Weighted clusters for a compass–Heisenberg-type model on the stacked triangular lattice, K = (1, 1), J = 0.1

Spins 1/2 with Pauli matrices σ = (X, Y, Z) sit on the infinite stacked triangular lattice (identical layers directly above each other). Its 3D cell has two sites (A1, A2), and A1(1,0,0) is A1 shifted by (1,0,0) cells. Each cell's eight bonds form two symmetry classes:
class 1, K₁ = 1: x-bonds A1–A1(1,0,0), A1–A1(0,1,0), A1–A1(1,−1,0); y-bonds A2–A2(1,0,0), A2–A2(0,1,0), A2–A2(1,−1,0) (in a layer, making sheets)
class 2, K₂ = 1: z-bonds A1–A2, A1–A2(0,0,1) (between layers, making chains)
H = Σ K σᵞᵢσᵞⱼ + J Σ σᵢ·σⱼ counts each bond once, with J = 0.1. Here γ is the bond's own axis. Bound the ground-state energy per site, e.

Bounds are rounded outwards (lower ones down, upper ones up). Gaps and percentages come from the printed numbers.

Let k₁, k₂ be the means of ⟨σᵞσᵞ⟩ over each class and c₁, c₂ those of ⟨σ·σ⟩ over each class. Then e = 3k₁ + k₂ + 0.3 c₁ + 0.1 c₂. A symmetry that permutes the bonds' axes permutes X, Y and Z with them, by a rotation that includes time reversal if the permutation is odd. One bond is diagonal in Bell states, with levels −1.3, −0.9, 1.1, 1.1. Term by term, e ≥ −4 × 1.3 = −5.2000.

Any state bounds e from above. These repeat a unit along the given cell vectors, perhaps with commuting or disjoint gates on top, so that interval arithmetic can evaluate them on the infinite lattice.
optimized unit | repeated by | e ≤
six unentangled spins | (2,−1,0) (1,1,0) (0,0,1) | −1.4923
six spins with 24 commuting gates exp(−iθSᶻSᶻ), one a bond, in local axes | (2,−1,0) (1,1,0) (0,0,1) | −1.5789
one 16-site and one 8-site cluster | (3,−3,0) (1,1,1) (1,1,−1) | −1.5386
one 16-site and one 8-site cluster joined by six 4-site gates | (3,−3,0) (1,1,1) (1,1,−1) | −1.5556

For Anderson's cluster bound, spread one cell's total couplings, 6 for k₁, 2 for k₂, 0.6 for c₁ and 0.2 for c₂, over the matching terms in a cluster, to make an operator W. Averaged over its symmetry copies, ⟨W⟩ = 2e in the ground state, so e ≥ λ/2 for its lowest eigenvalue λ. The weights can be tuned, and other terms added with weights that cancel over equivalent places, since neither changes that average. These are six of 38 clusters tried with tuned weights, each the best trade-off of bound and simplicity in its size range, except V, picked as a weaker contrast:
I, a class-2 bond with three of its 14 neighbours: A1, A2, A1(−1,0,0), A1(0,−1,0), A1(−1,1,0)
II, A1 with six of its eight neighbours: A1, A1(0,−1,0), A1(−1,1,0), A1(0,1,0), A1(1,−1,0), A2, A2(0,0,1)
III, a class-1 triangle with six of its 15 neighbours: A1, A1(1,0,0), A1(0,1,0), A2, A2(1,0,0), A2(0,1,0), A2(0,0,1), A2(1,0,1), A2(0,1,1)
IV, a square with seven of its 20 neighbours: A1, A2, A2(1,0,0), A1(1,0,0), A1(−1,0,0), A1(0,1,0), A1(1,−1,0), A2(0,1,0), A2(1,−1,0), A1(0,−1,0), A1(−1,1,0)
V, A1 with its eight neighbours and two further sites: A1, A2, A2(0,0,1), A1(0,0,1), A1(0,0,−1), A1(1,0,0), A1(−1,0,0), A1(0,1,0), A1(0,−1,0), A1(1,−1,0), A1(−1,1,0)
VI, a class-2 bond with twelve of its 14 neighbours: A1, A2, A1(1,0,0), A1(−1,0,0), A1(0,1,0), A1(0,−1,0), A2(1,0,0), A2(−1,0,0), A2(0,1,0), A2(0,−1,0), A1(1,−1,0), A1(−1,1,0), A2(1,−1,0), A2(−1,1,0)

The table has certified lower bounds on e, with the number of free weights in brackets. The gap is from a row's best bound to the best trial state's energy, relative to that energy's magnitude, 1.5789.
cluster | sites | bonds by class | equal weights | tuned weights | added pair terms | added four-site terms | gap | seconds
I | 5 | 5+1 | −2.8230 | −2.1563 (4) | −2.1128 (13) | −2.0877 (22) | 32% | 0.1
II | 7 | 6+2 | −2.4179 | −2.0224 (2) | −1.9874 (6) | none free | 26% | 0.5
III | 9 | 9+6 | −1.9703 | −1.9590 (2) | −1.9586 (6) | −1.9545 (34) | 24% | 2
IV | 11 | 17+4 | −2.2185 | −1.8888 (22) | −1.8485 (96) | not run | 17% | 21
V | 11 | 12+4 | −2.7846 | −1.9690 (4) | −1.9215 (14) | −1.9098 (25) | 21% | 3
VI | 14 | 24+7 | −2.0527 | −1.8419 (4) | −1.8353 (10) | not run | 16% | 19
On VI, tuned weights close 44% of the gap from −2.0527 and added pair terms 1.4%.

Number the sites of III from 1 to 9. Each row's terms share its weight evenly.
for | terms | equal weight | mean in a ground state of that W | tuned weight
k₁ | 1–2, 1–3, 2–3 | 2 | −0.281 | 3.1
k₁ | 4–5, 4–6, 5–6, 7–8, 7–9, 8–9 | 4 | −0.310 | 2.9
k₂ | 1–4, 1–7, 2–5, 2–8, 3–6, 3–9 | 2 | −0.695 | 2
c₁ | 1–2, 1–3, 2–3 | 0.2 | −0.817 | 0.4
c₁ | 4–5, 4–6, 5–6, 7–8, 7–9, 8–9 | 0.4 | −0.892 | 0.2
c₂ | 1–4, 1–7, 2–5, 2–8, 3–6, 3–9 | 0.2 | −1.136 | 0.2
Equal weights let k₁ be −0.310 on 4–5 but −0.281 on the equivalent 1–2. Tuning gives these two terms the weights 0.48 and 1.0, and both means become −0.301 in a mixture of the tuned W's lowest states. With these rounded weights, interval Cholesky factorization proves W ≥ −3.9180, so e ≥ −1.9590.

The best lower bound is the table's entry for VI with added pair terms, whose certificate isn't printed. So −1.8353 ≤ e ≤ −1.5789, which is 0.0866 to 0.3430 below the unentangled state's −1.4923. Diagonalizing 16 sites with periods (3,−1,0) (1,0,1) (1,−3,0) gives an uncertified −1.3143, which the upper bound rules out for the infinite lattice.
uncertified mean | optimum of cluster VI | best trial state | difference × coefficient in e
k₁ | −0.2650 | −0.2922 | −0.0816
k₂ | −0.7057 | −0.4770 | 0.2287
c₁ | −0.5376 | −0.5298 | 0.0023
c₂ | −1.7317 | −0.6656 | 0.1066
The last column adds up to 0.2560, which differs from cluster VI's gap of 0.2564 owing to rounding.

Retuning cluster IV, without added terms, at other values of J gives these bounds, beside its uncertified means:
J | e ≥ | k₁ | k₂ | c₁ | c₂
−0.5 | −2.4804 | −0.14 | −0.80 | 0.90 | −0.18
−0.3 | −2.0105 | −0.18 | −0.82 | 0.79 | −0.22
−0.1 | −1.6270 | −0.24 | −0.75 | 0.52 | −0.04
0.3 | −2.6531 | −0.24 | −0.74 | −0.59 | −2.16
0.5 | −3.4482 | −0.23 | −0.75 | −0.60 | −2.21
0.9 | −5.0580 | −0.22 | −0.76 | −0.60 | −2.24
Used as a trial state at another J, the original ground state has energy e + (3c₁ + c₂)(J − 0.1), which can't be below that row's bound. Since e ≤ −1.5789, J = 0.9 gives 3c₁ + c₂ ≥ (−5.0580 + 1.5789)/0.8 ≥ −4.349 and J = −0.1 gives 3c₁ + c₂ ≤ (−1.6270 + 1.5789)/(−0.2) ≤ 0.241.